Glauber dynamics of the three-state Potts model on the three-leg tube

Every site of the three-leg tube (each site has 2 leg bonds and 2 rung bonds) has a colour a, b or c. A configuration's weight has a factor 1/2 per bond with equal colours. At rate 1 each site is redrawn given the rest. Bound the generator's least nonzero decay rate Δ, for all large periodic systems whose length is a multiple of 6 cells.

All bounds and ranges are rounded outwards (lower limits down, upper ones up). The percentage width comes from the printed bounds.

Dobrushin's bound. A one-site difference between two coupled copies heals at rate 1. It spreads to a neighbour no faster than its influence, the total variation by which it changes that neighbour's law. So Δ ≥ 1 − Σ influence. Throughout, outside neighbours are treated as independent, even if shared or adjacent, which only adds cases. A site's law, as one neighbour (the partner) changes, with one row for each value of its odds, up to symmetry:
other neighbours | odds a:b:c without the partner | odds if the partner is a, b, c | influence
leg bond:
leg a, rung bc | 1:1:1 | 1:2:2, 2:1:2, 2:2:1 | 1/5
leg a, rung ab | 1:2:4 | 1:4:8, 1:1:4, 1:2:2 | 4/15
leg a, rung aa | 1:8:8 | 1:16:16, 1:4:8, 1:8:4 | 4/13
rung bond:
leg ab, rung c | 1:1:1 | 1:2:2, 2:1:2, 2:2:1 | 1/5
leg aa, rung b | 1:2:4 | 1:4:8, 1:1:4, 1:2:2 | 4/15
leg aa, rung a | 1:8:8 | 1:16:16, 1:4:8, 1:8:4 | 4/13
Here 1 − (2·4/13 + 2·4/13) is −3/13, so it fails.

Pairs. Minus the generator is a sum H of projectors hₓ = 1 − (conditional average over site x), which commute unless adjacent, so H² ≥ H + Σ{h,h′} over bonds. Also {h,h′} ≥ −c(h + h′), with c the two sites' maximal correlation given the rest. The largest distinct values:
bond | their odds without each other | joint weights | c²
leg | 1:8:8, 1:8:8 | [[1,16,16], [16,64,128], [16,128,64]] | 16/169
rung | 1:8:8, 1:8:8 | [[1,16,16], [16,64,128], [16,128,64]] | 16/169
So the largest c on each bond equals the largest influence, and this gains nothing on Dobrushin.

The coefficient of h may depend on the other sites, which h leaves alone. An exact check shows {h,h′} + ah + a′h′ ≥ 0 with these a, listed by the site's odds without its partner, for partner a, b, c:
leg bond: 1:8:8 → 0.244, 0.327, 0.327; 2:1:4 → 0.244, 0.217, 0.277; 2:4:1 → 0.244, 0.277, 0.217; 8:1:8 → 0.327, 0.244, 0.327; 4:1:2 → 0.277, 0.217, 0.244; 4:2:1 → 0.277, 0.244, 0.217; 8:8:1 → 0.327, 0.327, 0.244; 1:2:4 → 0.217, 0.244, 0.277; 1:4:2 → 0.217, 0.277, 0.244; 1:1:1 → 0.212, 0.212, 0.212
rung bond: 1:8:8 → 0.244, 0.327, 0.327; 2:1:4 → 0.244, 0.217, 0.277; 2:4:1 → 0.244, 0.277, 0.217; 8:1:8 → 0.327, 0.244, 0.327; 4:1:2 → 0.277, 0.217, 0.244; 4:2:1 → 0.277, 0.244, 0.217; 8:8:1 → 0.327, 0.327, 0.244; 1:2:4 → 0.217, 0.244, 0.277; 1:4:2 → 0.217, 0.277, 0.244; 1:1:1 → 0.212, 0.212, 0.212
Over its bonds, a site's a add up, for example, to 0.277 + 0.212 + 0.277 + 0.212 = 0.978 amid leg ab, rung ac; 0.277 + 0.212 + 0.277 + 0.212 = 0.978 amid leg ac, rung ab; 2·0.212 + 0.277 + 0.277 = 0.978 amid leg aa, rung bc; 0.277 + 0.212 + 0.277 + 0.212 = 0.978 amid leg ab, rung bc; 0.277 + 0.277 + 2·0.212 = 0.978 amid leg ac, rung bb; 0.277 + 0.212 + 0.277 + 0.212 = 0.978 amid leg ac, rung bc; 0.277 + 0.277 + 2·0.212 = 0.978 amid leg ab, rung cc; 2·0.212 + 0.277 + 0.277 = 0.978 amid leg cc, rung ab. The largest possible sum is 0.978, so Δ ≥ 0.022.

Clusters. A semidefinite program shares the products in H² among the bonds and the connected sets of k sites, so that each set's Σb{h,h′} + Σah is ≥ 0 for every boundary. Then Δ ≥ 1 − Σa, summed over the sets that contain a site.
k | shapes | boundary cases | Δ ≥ (each a constant) | Δ ≥ (each a depends on the neighbours) | unknowns in the latter | seconds
2 | 2 | 110 | fails (≈ −0.23) | 0.0242 | 60 | 0.1
3 | 3 | 1096 | 0.141 | 0.288 | 282 | 41
Without the positive products of non-neighbours, k = 3 gives 0.283.

Upper bound. Δ ≤ ⟨H²⟩/⟨H⟩ for any test function. Take Σεₓuₓ, with u = 1, 0, 0 on a, b, c and ε having phases in multiples of π/3 whose differences have mean cosine −1 on leg bonds and −1/2 on rung bonds (averaging over the pattern's symmetric images gives every such bond that mean). With dₓ = hₓuₓ, the ratio is 1 + 2Σ_bonds Re(ε*ε′)⟨dd′⟩/Σ_sites |ε|²⟨d²⟩. Each average lies between its extremes over all boundary conditions of a surrounding patch:
patch | ⟨d²⟩ | ⟨dd′⟩ leg | ⟨dd′⟩ rung | Δ ≤
8 sites (0.03 s) | 0.156 to 0.219 | 0.0256 to 0.044 | 0.0274 to 0.0456 | 0.642
10 sites (0.07 s) | 0.167 to 0.205 | 0.0274 to 0.04 | 0.0297 to 0.0407 | 0.588
12 sites (0.4 s) | 0.171 to 0.199 | 0.0295 to 0.037 | 0.0303 to 0.0383 | 0.552
Per cell, the last is 1 + (−6·0.0295 − 3·0.0303)/(3·0.199). So 0.288 ≤ Δ ≤ 0.552, a width of 48% of the upper bound.